Moment hierarchy for the transverse-field Ising antiferromagnet on the trellis lattice with centred squares, J = (1, 1, 1, 1), h = 0.6

Spins 1/2 with Pauli matrices X, Y, Z sit on the infinite trellis lattice with centred squares. Its 2D cell has three sites (A1, A2, B), and A1(1,0) is A1 shifted by (1,0) cells. Each cell's nine bonds form four symmetry classes:
class 1, J₁ = 1: A1–A1(1,0), A2–A2(1,0) (making chains)
class 2, J₂ = 1: A1–A2(0,−1), A1–A2(1,−1) (making chains)
class 3, J₃ = 1: A1–A2 (making dimers)
class 4, J₄ = 1: A1–B, A1–B(1,0), A2–B, A2–B(1,0) (spokes, making one-dimensional strands)
H = Σ J ZᵢZⱼ − h Σ Xᵢ counts each bond once, with h = 0.6. Bound the ground-state energy per site, e.

Bounds and proved ranges are rounded outwards (lower ends down, upper ends up), and a tiny safety margin can shift even round values. Gaps and percentages come from the printed numbers.

Let z₁, z₂, z₃, z₄ be the means of ⟨ZZ⟩ over each class and x(A), x(B) those of ⟨X⟩ over each letter's sites. Then e = (2/3)z₁ + (2/3)z₂ + (1/3)z₃ + (4/3)z₄ − 0.4 x(A) − 0.2 x(B). A site's X term anticommutes with its half of its bonds, of norm 3.5 at an A site and 2 at a B site. Their squares add, so e ≥ −(2/3)√(0.6² + 3.5²) − (1/3)√(0.6² + 2²) ≥ −3.0634.

Any state bounds e from above. These repeat a unit along the given cell vectors, perhaps with commuting or disjoint gates on top, so that interval arithmetic can evaluate them on the infinite lattice.
optimized unit | repeated by | e ≤
six unentangled spins | (2,0) (1,−1) | −1.24 + 10⁻⁶
six spins with 18 commuting gates exp(−iθSᶻSᶻ), one a bond, in local axes | (2,0) (1,−1) | −1.2493
one 12-site cluster | (3,1) (1,−1) | −1.2492
one 12-site cluster joined by two 4-site gates | (3,−1) (1,1) | −1.2507

The matrix ⟨P†Q⟩ over any list of operators is positive semidefinite in every state. A ground state averaged over symmetries keeps its energy, so entries can be equated under translations and 4 point operations, and many vanish or coincide by spin symmetries and time reversal. Optimizing over the remaining entries, or moments, is a semidefinite program, whose dual certificate is verified in interval arithmetic. Lists are centred on A1 and B, with 1 included, and reach is the sum of an operator's sites' distances from the centre, in bonds. For example, with A1, A1(1,0), A2(0,−1), A2 as sites 0 to 3, the matrix's real part includes
P \ Q | Z₀ | Z₁ | Z₂ | Z₃ | iY₀
Z₀ | 1 | z₁ | z₂ | z₃ | x(A)
Z₁ | z₁ | 1 | ⟨Z₁Z₂⟩ | ⟨Z₁Z₃⟩ | 0
Z₂ | z₂ | ⟨Z₁Z₂⟩ | 1 | ⟨Z₂Z₃⟩ | 0
Z₃ | z₃ | ⟨Z₁Z₃⟩ | ⟨Z₂Z₃⟩ | 1 | 0
iY₀ | x(A) | 0 | 0 | 0 | 1

rung | operators added (how many at each centre) | moments | e ≥ | relative gap to −1.2507 | seconds
1 | X, Y, Z to reach 1 (24+15); H's own bond strings to reach 1 (7+4) | 59 | −1.5061 | 20% | <0.1
2 | X, Y, Z to reach 2 (69+51); H's own bond strings to reach 3 (36+24) | 361 | −1.3742 | 9.9% | 0.1
3 | other Pauli strings on bonds to reach 2 (112+64) | 1320 | −1.2843 | 2.7% | 0.9
4 | X, Y, Z to reach 3 (135+123); H's own bond strings to reach 5 (88+72); other Pauli strings on bonds to reach 3 (288+192) | 4484 | −1.2775 | 2.1% | 18

Starting from rung 3's −1.2843, each group of operators is either dropped or extended by one shell, and the extensions' gains were used to choose rung 4:
operators | e ≥ if dropped | next reach (how many) | moments | e ≥ if extended
X, Y, Z | −1.2975 | 3 (135+123) | 1891 | −1.2833
H's own bond strings | −1.4685 | 4 (52+38) | 1514 | −1.2831
other Pauli strings on bonds | −1.3742 | 3 (288+192) | 3149 | −1.2787
Dropping H's own bond strings costs most, 0.1842 or 548% of that rung's gap. Of the extensions that were run, that of other Pauli strings on bonds gains most, 0.0056 or 17% of that rung's gap.

Rung 4 raises the −3.0634 found by hand to −1.2775, with a separate certificate that isn't printed. So −1.2775 ≤ e ≤ −1.2507, which is 0.0107 to 0.0375 below the unentangled state's −1.24. Diagonalizing 12 sites with periods (3,−1) (1,1) gives an uncertified −1.2520. Minimizing and maximizing a mean under rung 3 and e ≤ −1.2507 bounds it too.
symmetry-averaged mean | rung 4, uncertified | best trial state | proved range
z₁ | −0.624 | −0.920 | −0.961 to −0.021
z₂ | −0.152 | −0.002 | −0.443 to 0.005
z₃ | −0.627 | −0.919 | not run
z₄ | −0.157 | −0.023 | not run
x(A) | 0.443 | 0.256 | not run
x(B) | 0.822 | 0.984 | 0.430 to 0.998
ZZ on A1–B(1,−1) (2 steps) | 0.133 | not run | −0.350 to 0.621
ZZ on A1–A2(1,0) (2 steps) | 0.679 | not run | 0.281 to 0.963
ZZ on A1–A2(2,0) (3 steps) | −0.541 | not run | −0.968 to 0.427
ZZ on A1–B(0,1) (3 steps) | 0.037 | not run | not run
ZZ on A1–B(2,1) (4 steps) | −0.015 | not run | not run

At other values of h, rung 3 and a state with commuting gates, its repeating unit and angles chosen afresh for each row, give these bounds, beside some of the rung's uncertified means:
h | e ≥ | e ≤ | relative gap | x(A) | x(B) | ZZ on A1–B(1,−1)
0 | −1.0001 | −0.9999 | 0.020% | 0.00 | 0.00 | 0.30
0.2 | −1.0764 | −1.0722 | 0.39% | 0.20 | 0.91 | 0.05
0.4 | −1.1735 | −1.1554 | 1.6% | 0.38 | 0.82 | 0.15
0.8 | −1.4051 | −1.3538 | 3.8% | 0.53 | 0.83 | 0.14
1 | −1.5349 | −1.4690 | 4.5% | 0.58 | 0.85 | 0.12
1.4 | −1.8192 | −1.7333 | 5.0% | 0.68 | 0.89 | 0.10